Lowest level of a nonomino with free and repulsive walls

A B C D ·
E F G H I

In the union of these 9 unit squares, a particle has the energy ∫|∇ψ|² + ∮αψ², so that ∂ψ/∂n + αψ = 0 on the boundary. Here α = 1 along the top of I; and α = 0 (free, or Neumann) on every other wall. Bound the lowest eigenvalue λ, in the continuum. Where is the coarse lower bound's slack?

Bounds are rounded outwards (lower ones down, upper ones up). Gaps come from the printed bounds.

A constant ψ gives λ ≤ (1×1)/9 = 1/9. Along a straight run of squares, the energy per unit probability is at least the lowest level of an interval with the same length and end coefficients.

direction | runs | length | α at the ends | level ≥
along x | ABCD | 4 | 0, 0 | 0
along x | EFGHI | 5 | 0, 0 | 0
along y | AE, BF, CG, DH | 2 | 0, 0 | 0
along y | I | 1 | 0, 1 | 0.7401

No square's two runs are cheaper than A's, so slicing gives only λ ≥ 0.

From above, try a piecewise bilinear ψ with these corner values:

19 18 17 15 14  ·
19 18 17 15 10  5
19 18 17 14 11  9

Summed over A to I, ∫|∇ψ|² = (6 + 6 + 24 + 94 + 6 + 6 + 40 + 100 + 120)/6 = 67 and ∫ψ² = (12324 + 11028 + 9228 + 6604 + 12324 + 11028 + 8950 + 5674 + 2814)/36 = 4443/2. The integral of ψ² is 175/3 where α = 1. So λ ≤ 752/13329 ≤ 0.05642.

Hersch's method gives each shared edge its own number p, and adds p∫ψ² over that edge to the energy on one side and −p∫ψ² on the other, which changes nothing in total. Each square then separates into intervals with these Robin coefficients at their ends (α at walls), and λ is at least the lowest square's level. The table gives each interval's two coefficients and its ground state, with rounded constants and coordinates measured within the square, and adds up the exact levels, each rounded down.

square | x ends: ground state | y ends: ground state | level ≥
A | (0, 0.045): cos(0.211x) | (0, 0): 1 | 0.0443
B | (−0.045, 0.092): cos(0.205x + 0.22) | (0.003, 0): cos(0.0547(1−y)) | 0.0421 + 0.0029 = 0.0450
C | (−0.092, 0.128): cos(0.155x + 0.54) | (0.021, 0): cos(0.144(1−y)) | 0.0239 + 0.0208 = 0.0447
D | (−0.128, 0): cosh(0.366(1−x)) | (0.19, 0): cos(0.423(1−y)) | −0.1337 + 0.1785 = 0.0448
E | (0, 0.045): cos(0.211x) | (0, 0): 1 | 0.0443
F | (−0.045, 0.098): cos(0.219x + 0.20) | (0, −0.003): cosh(0.0548y) | 0.0477 − 0.0031 = 0.0446
G | (−0.098, 0.184): cos(0.257x + 0.36) | (0, −0.021): cosh(0.145y) | 0.0660 − 0.0212 = 0.0448
H | (−0.184, 0.569): cos(0.498x + 0.35) | (0, −0.19): cosh(0.450y) | 0.2479 − 0.2027 = 0.0452
I | (−0.569, 0): cosh(0.834(1−x)) | (0, 1): cos(0.860y) | −0.6952 + 0.7401 = 0.0449

Hence λ ≥ 0.0443, set by A and E. Subdividing tightens this. Each row below uses the optimal p on its grid for the lower bound, and Rayleigh–Ritz with piecewise biquadratic functions for the upper one. Graded parts grow as 1:3:5:… from both ends.

parts per side | numbers p | functions | lower | upper | gap/upper | time
1 | 11 | 51 | 0.0447 | 0.0499 | 10% | 7 ms
2 equal | 58 | 173 | 0.0468 | 0.0493 | 5.1% | 20 ms
4 graded | 260 | 633 | 0.04816 | 0.04883 | 1.4% | 30 ms
8 graded | 1096 | 2417 | 0.04857 | 0.04876 | 0.39% | 90 ms
16 graded | 4496 | 9441 | 0.048697 | 0.048742 | 0.092% | 0.4 s

With undivided squares, the best p makes all 9 levels equal, and their Lagrange multipliers act as probabilities. On the best trial state the 9 inequalities have a total slack of 0.048742 − 0.0447 ≈ 0.0040. The shares, uncertified, are:

square | multiplier | trial probability | slack
A, E (each) | 15.0% | 15.3% | <0.1%
B | 13.7% | 13.9% | 0.2%
F | 13.7% | 13.8% | 0.2%
C | 11.5% | 11.4% | 0.9%
G | 11.2% | 11.1% | 0.6%
D | 9.4% | 8.7% | 31.4%
H | 7.3% | 7.2% | 21.5%
I | 3.2% | 3.3% | 45.2%